Error bounds on the occupation of π₅ in CH₂CHCHCHCHCHNH

C₆H₈N is the planar all-trans zigzag CH₂–CH–CH–CH–CH–CH–NH, numbered 1 to 7 in that order. Its chain bonds lie in the yz plane at ±30° to +y, with the even atoms towards +z, and all its angles are 120°, with the zigzag continued by the H on N7. It has C1–C2 = 1.37, C2–C3 = 1.43, C3–C4 = 1.40, C4–C5 = 1.39, C5–C6 = 1.44, C6–N7 = 1.29, C–H = 1.09 and N–H = 1.01 Å. Ĥ is the Coulomb Hamiltonian of 7 π electrons (44 more are frozen) in 7 orbitals: π₁² π₂² π₃² π₄¹ of Hartree–Fock (ROHF) in cc-pVDZ, and the 3 virtual π combinations closest to the STO-3G space. Its rounded integrals define a finite-basis problem, not the continuum one. Energies are in mEh, with totals counted from E(ROHF) = −286.245 Eh. The spin-averaged Fock levels are π₁ −483 (24% on C6), π₂ −432 (26% on C2), π₃ −350 (25% on C4), π₄ −111 (48% on C3), π₅ 211 (26% on C4), π₆ 326 (28% on C2) and π₇ 406 (25% on C4). Percentages are uncertified weights of orbitals on atoms and, below, of vectors in excitations i → a of the ROHF determinant (only the largest are listed).

ψ is the lowest of 784 ²A″ states (in Cs), and A is the occupation of π₅, the number of electrons in that orbital. Operators are projected on these states. Atomic orbitals are the valence STO-3G functions, projected on the active orbitals and Löwdin-orthogonalized. Enclose ⟨A⟩ in ψ from the means E, a and standard deviations σ, Δ of Ĥ, A in trial states φ: configuration interaction truncated by excitation rank. A sharp floor under the second level may be used. Bounds are rounded outwards. Widths are taken from the printed bounds; other table entries, intermediate steps and diagnostics use unrounded values.

As an exception, ratios quoted in the text come from the printed numbers. Bounds on sin θ are rounded up, and the worst-case cos θ down.

The one-electron matrix of A has the rounded eigenvalues 0 (×6), 1. Filling the unrounded ones from either end with 4 up spins and 3 down spins gives A₋ = 0 ≤ A ≤ A₊ = 2. The determinant is an eigenstate of A, with Δ = 0, and its σ² = 245² is 9.3% π₂ π₃ → π₅ π₆, 7.9% π₁ π₃ → π₅ π₇ and 5.9% π₁ π₂ → π₅ π₆. The second ²A″ level (50% π₃ → π₄), rounded down, is β = 17. A verified Cholesky factorization of Ĥ − β plus a rank-one term proves that only ψ lies below it (this step needs the whole matrix, and is not timed below).

Write ψ = φ cos θ + χ sin θ, with χ ⊥ φ. Any admixture of levels above β adds to the spread of φ's energy, so (Temple, Eckart) tan θ ≤ σ/(β − E), which for CISD is 95.82/(17 + 84.9): at worst, sin θ = 0.686 and cos θ = 0.7276. If B ⪰ 0 has mean b in φ, Cauchy–Schwarz gives ⟨B⟩ ≥ ⟨ψ|B|φ⟩²/b ≥ (b cos θ − Δ sin θ)²/b for a positive bracket (Weinhold). Here a = 0.090 and Δ = 0.3339. For B = A the bracket is 0.090×0.7276 − 0.3339×0.686 = −0.164, which adds nothing to A₋. For B = 2 − A the bracket is 1.910×0.7276 − 0.3339×0.686 = 1.161, so ⟨A⟩ ≤ 2 − 1.161²/1.910 ≈ 1.30.

The same steps for each trial state, with the milliseconds taken to find it, give:
φ | dimension | ms | E | σ | a | Δ | sin θ ≤ | lower | upper
ROHF | 1 | <0.1 | 0.0 | 245 | 0.000 | 0 | 0.998 | A₋ | A₊
CIS | 25 | 0.2 | −25.5 | 227 | 0.036 | 0.185 | 0.984 | A₋ | 1.99
CISD | 169 | 1 | −84.9 | 95.8 | 0.090 | 0.334 | 0.686 | A₋ | 1.30
CISDT | 465 | 12 | −89.6 | 67.9 | 0.106 | 0.360 | 0.538 | A₋ | 0.96
CISDTQ | 705 | 36 | −92.4 | 18.5 | 0.114 | 0.375 | 0.167 | 0.02 | 0.29
CISDTQ5 | 777 | 35 | −92.6 | 8.62 | 0.115 | 0.376 | 0.0784 | 0.06 | 0.19

The width at CISDTQ5 is 113% of 0.115, the distance from ROHF's 0 to the uncertified true 0.115.

Diagonalization (uncertified) gives E₀ = −92.62 and ⟨A⟩ = 0.1151, and locates the slack. For some of the trial states, the table compares the bound on sin θ that an exact E₀ would allow with the true value, and then shows what the error χ is made of and how much it changes ⟨A⟩:
φ | E − E₀ | Eckart's √((E − E₀)/(β − E₀)) | true sin θ | χ | cosine of χ and (A − a)φ | linear term, sin 2θ ⟨χ, Aφ⟩ | ⟨A⟩ − a
CISD | 7.7 | 0.27 | 0.091 | 58% triples | 0.26 | 0.016 | 0.025
CISDT | 3.0 | 0.17 | 0.047 | 87% quadruples | 0.17 | 0.0058 | 0.0089
CISDTQ | 0.17 | 0.040 | 0.0094 | 82% 5-fold excitations | 0.094 | 0.00066 | 0.00080
CISDTQ5 | 0.030 | 0.017 | 0.0035 | 97% 6-fold excitations | 0.038 | 9.9×10⁻⁵ | 0.00012

At CISDT, the bound on sin θ is 11 times the truth: it allows for an error only 110 above E₀, while the root-mean-square excitation is 1440. For CISDT, (A − a)φ is 65% doubles and χ mainly quadruples, and taking the two as parallel overstates the linear term 5.9-fold.

With CISDTQ5's sin θ ≤ 0.0784, other observables are bounded too:
observable | range | ROHF | a | Δ | lower | upper
double occupancy of C1, n↑n↓ in its atomic π orbital | [0, 1] | 0.25 | 0.15 | 0.357 | 0.09 | 0.21
spin population of C5, n↑ − n↓ on that atom for the largest S_z | [−1, 1] | 0.28 | 0.40 | 0.584 | 0.29 | 0.49

Varying C4–C5, with new orbitals, CISDTQ5 gives:
C4–C5 | β − E | σ | sin θ ≤ | range | a | Δ | lower | upper
1.20 Å | 134 | 8.53 | 0.0635 | [0, 2] | 0.093 | 0.360 | 0.052 | 0.146
1.39 Å | 110 | 8.62 | 0.0784 | [0, 2] | 0.11 | 0.376 | 0.06 | 0.19
1.50 Å | 108 | 10.1 | 0.0939 | [0, 2] | 0.12 | 0.396 | 0.05 | 0.22
1.70 Å | 119 | 11.8 | 0.0986 | [0, 2] | 0.11 | 0.404 | 0.04 | 0.21